A wire network of seven cells at flux 1/2 per square

· · · 1 ·
2 3 4 1 5
6 7 · · ·

Equal digits mark the unit squares of one cell, and thin wires follow the cells' outlines. With f = 1/2 flux quanta per square, bound the lowest eigenvalue λ of (−i d/ds − a)², where a is the vector potential along a wire and junctions are Kirchhoff. In a superconductor, λ sets the Little–Parks shift of Tc.

Bounds are rounded outwards (lower ones down, upper ones up). Percentages come from the printed bounds.

From the picture's lower left corner, the junctions are at A(1, 2), B(2, 2), C(3, 2), D(4, 2), E(0, 1), F(1, 1), G(2, 1), H(3, 1), I(4, 1), J(1, 0). A ring of length P whose flux is δ from an integer costs at least (2πδ/P)². Share out each wire's kinetic energy among rings:

cells enclosed | wires | P | flux | level | share | share×level ≥
2 | AE AF EF | 4 | 1/2 | π²/16 | 1/4 | 0.154
3 | AB AF BG FG | 4 | 1/2 | π²/16 | 1/4 | 0.154
4 | BC BG CH GH | 4 | 1/2 | π²/16 | 1/4 | 0.154
5 | DI DI′ | 4 | 1/2 | π²/16 | 1/4 | 0.154
6 | EF EJ FJ | 4 | 1/2 | π²/16 | 1/4 | 0.154
7 | FG FJ GJ | 4 | 1/2 | π²/16 | 1/4 | 0.154
1, 4 | BC BG CD DI GH HI | 8 | 3/2 | π²/64 | 1/2 | 0.077
1, 5 | CD CH DI′ HI | 8 | 3/2 | π²/64 | 1/2 | 0.077

No wire's shares may exceed 1 in all, and each wire collects share×level from every ring through it. The phase θ is for later.

wire | cells beside it | ℓ | θ = 2πf∫x dy | share used | cost per probability
AB | 3 | 1 | 0 | 1/4 | 0.154
AE | 2 | 2 | 0 | 1/4 | 0.154
AF | 2, 3 | 1 | −π | 1/2 | 0.154 + 0.154 = 0.308
BC | 4 | 1 | 0 | 3/4 | 0.154 + 0.077 = 0.231
BG | 3, 4 | 1 | −2π | 1 | 0.154 + 0.154 + 0.077 = 0.385
CD | 1 | 3 | −π | 1 | 0.077 + 0.077 = 0.154
CH | 1, 4 | 1 | −3π | 3/4 | 0.154 + 0.077 = 0.231
DI | 1, 5 | 1 | −4π | 3/4 | 0.154 + 0.077 = 0.231
DI′ | 5 | 3 | −5π | 3/4 | 0.154 + 0.077 = 0.231
EF | 2, 6 | 1 | 0 | 1/2 | 0.154 + 0.154 = 0.308
EJ | 6 | 2 | 0 | 1/4 | 0.154
FG | 3, 7 | 1 | 0 | 1/2 | 0.154 + 0.154 = 0.308
FJ | 6, 7 | 1 | −π | 1/2 | 0.154 + 0.154 = 0.308
GH | 4 | 1 | 0 | 3/4 | 0.154 + 0.077 = 0.231
GJ | 7 | 2 | −2π | 1/4 | 0.154
HI | 1 | 1 | 0 | 1 | 0.077 + 0.077 = 0.154

The cheapest wire bounds the whole, so λ ≥ 0.154, set by AB, AE, CD, EJ, GJ and HI. From above, London's trial state has constant modulus. If its phase winds (1, 0, 1, 0, 1, 1, 0) times around the cells, its loop currents 2πj obey Kirchhoff's equations, with lengths as resistances and winding − flux as the source:

6j₁ − j₄ − j₅ = 1 − 1
4j₂ − j₃ − j₆ = −1/2
−j₂ + 4j₃ − j₄ − j₇ = 1 − 1/2
−j₁ − j₃ + 4j₄ = −1/2
−j₁ + 4j₅ = 1 − 1/2
−j₂ + 4j₆ − j₇ = 1 − 1/2
−j₃ − j₆ + 4j₇ = −1/2

Thus j ≈ (0.0023, −0.0926, 0.0507, −0.1117, 0.1256, 0.0787, −0.0926), and Σj×(right side) ≈ 0.2760. Times 4π², over the total length 23, this gives λ ≤ 0.4738. The windings (1, 0, 1, 0, 0, 1, 0) give the next-lowest value, 0.4914.

Solving on each wire gives an exact count. The levels below k² number Σ⌊kℓ/π⌋ plus the negative pivots of the Hermitian matrix with diagonal Σ cot kℓ and off-diagonals −Σexp(iθ)/sin kℓ.

Here every kℓ is below π, so only the pivots count.

k | pivots, A to J | count
0.5345 | 3.93, 4.09, 2.40, 1.21, 2.33, 4.82, 3.66, 2.58, 0.017, 0.210 | 0
0.5346 | 3.93, 4.09, 2.40, 1.21, 2.33, 4.81, 3.66, 2.58, 0.014, −0.173 | 1

The count gives 0.28569 ≤ λ ≤ 0.28580. The rings reach 54% of that upper bound, and London's exceeds it by 66%.

The three methods at this and other fields:

flux f | rings' bound, best shares | λ | London's bound | windings
1/20 | 0.0108 | 0.0177 to 0.0178 | 0.0178 | (0, 0, 0, 0, 0, 0, 0)
1/10 | 0.0424 | 0.0699 to 0.0700 | 0.0712 | (0, 0, 0, 0, 0, 0, 0)
1/5 | 0.0986 | 0.211 to 0.212 | 0.266 | (1, 0, 0, 0, 0, 0, 0)
3/10 | 0.124 | 0.231 to 0.232 | 0.370 | (1, 0, 1, 0, 0, 0, 0)
2/5 | 0.0605 | 0.256 to 0.257 | 0.423 | (1, 0, 1, 0, 0, 1, 0)
1/2 | 0.154 | 0.28569 to 0.28580 | 0.474 | (1, 0, 1, 0, 1, 1, 0)